Free energy of the four-colouring problem on the square lattice with two types of bond

The infinite square lattice has a site at each integer (x,y). Sites that differ by (1,0) share a bond of type 1, and those that differ by (0,1) share a bond of type 2. Each site has one of the colours a, b, c, d, and δᵢⱼ is 1 for equal colours and 0 otherwise. The Boltzmann weight has a factor (1 − δᵢⱼ) for each bond of type 1 and 4^δᵢⱼ for each bond of type 2. Bound κ = lim Z^(1/N), where Z sums these weights on a rectangle of N sites with free boundaries. The free energy per site is −kT ln κ.

Bounds are rounded outwards (lower ones down, upper ones up), and the gaps between them come from the printed numbers.

Let λₙ and μₙ be the growth factors of Z per row on an open strip and on a cylinder, with rows of n sites along x. Building Z column by column instead uses a matrix S that is symmetric, because the weights are mirror symmetric. Rayleigh's principle for S, with half of a strip as trial vector, gives κ^(n−m) ≥ λₙ/λₘ for odd m < n, and tr Sⁿ gives κⁿ ≤ μₙ for even n (Calkin–Wilf).

Each growth factor is the top eigenvalue of a transfer matrix T. Rows equivalent under spatial symmetry or any permutation of the states form one class. Entry (i, j) sums the weights of all rows of class j that can follow one of class i. Rows that are forbidden, or that nothing can follow, are left out.

Strip of 1, on a alone: λ₁ = 7.
Strip of 2, on ab alone: λ₂ = 39. Closing it changes nothing, so μ₂ = λ₂.
Strip of 3, on aba, abc: T = [111 114; 57 159], so λ₃ = 135 + 3√786 ≈ 219.11.
Cylinder of 3, on abc alone: μ₃ = 159.
Strip of 4, on abab, abac, abca, abcd: T = [327 660 150 168; 165 651 195 240; 75 390 483 240; 84 480 240 393] maps (57, 54, 50, 51) to (70347, 66549, 61725, 62751), so 62751/51 ≤ λ₄ ≤ 61725/50. Numerically, λ₄ ≈ 1232.6.
Cylinder of 4, on abab, abac, abcd: T = [327 660 168; 165 651 240; 84 480 393] has the characteristic factor x² − 1290x + 254529, so μ₄ = 645 + 6√4486 ≈ 1046.9.
Strip of 5, on ababa, ababc, abaca, abacb, abacd, abcab, abcad, abcba, abcbd, abcda: T = [1191 1524 1194 732 768 186 408 762 438 384; 381 2118 384 840 1038 249 615 591 744 294; 597 768 1779 1038 1128 231 552 384 222 564; 183 840 519 1776 1065 591 1038 249 294 321; 192 1038 564 1065 1803 294 840 294 366 474; 93 498 231 1182 588 1527 1488 276 321 321; 102 615 276 1038 840 744 1695 321 474 474; 381 1182 384 498 588 276 642 1527 744 744; 219 1488 222 588 732 321 948 744 1329 366; 192 588 564 642 948 321 948 744 366 1329] maps (55, 52, 52, 48, 49, 44, 45, 49, 49, 46) to (382617, 359811, 361017, 332253, 338211, 306738, 312696, 341640, 340254, 320040), so 338211/49 ≤ λ₅ ≤ 341640/49. Numerically, λ₅ ≈ 6936.2.

Each eigenvalue lies between a Rayleigh quotient and the largest ratio (Tv)ᵢ/vᵢ of a positive vector (Collatz–Wielandt), and what follows uses those enclosures unrounded, or the exact values. The table takes the best m, and gives the least gap so far in ln κ over the estimated entropy, Δ ≈ 0.80 per site. The time at n = 5 includes finding μ₅.
n | m | κ ≥ | κ ≤ | gap/Δ | time
2 | 1 | 5.5714 | 6.2450 | 14% | <0.01 s
3 | 1 | 5.5947 | – | 14% | <0.01 s
4 | 3 | 5.6256 | 5.6882 | 1.4% | <0.01 s
5 | 3 | 5.6264 | – | 1.4% | 0.02 s
6 | 5 | 5.6275 | 5.6388 | 0.25% | 0.09 s
7 | 5 | 5.6275 | – | 0.25% | 0.09 s
8 | 7 | 5.6276 | 5.6302 | 0.058% | 2 s
9 | 7 | 5.6276 | – | 0.058% | 2 s

Parity matters here: μ₃^(1/3) = 5.418 is below κ. Strips and cylinders with rows along y give 5.627 ≤ κ ≤ 5.709 up to n = 6.

Altogether 5.6276 ≤ κ ≤ 5.6302, so 1.72768 ≤ ln κ ≤ 1.72815. With all weights raised to the powers 1 ∓ 0.05, μ₈ gives κ ≤ 5.3776 and κ ≤ 5.9028. As ln κ is convex in that power, chords to κ ≥ 5.6276 bound its slope, the mean log weight per site: 0.908 ≤ ⟨ln w⟩ ≤ 0.955. So the entropy has 0.772 ≤ ln κ − ⟨ln w⟩ ≤ 0.821.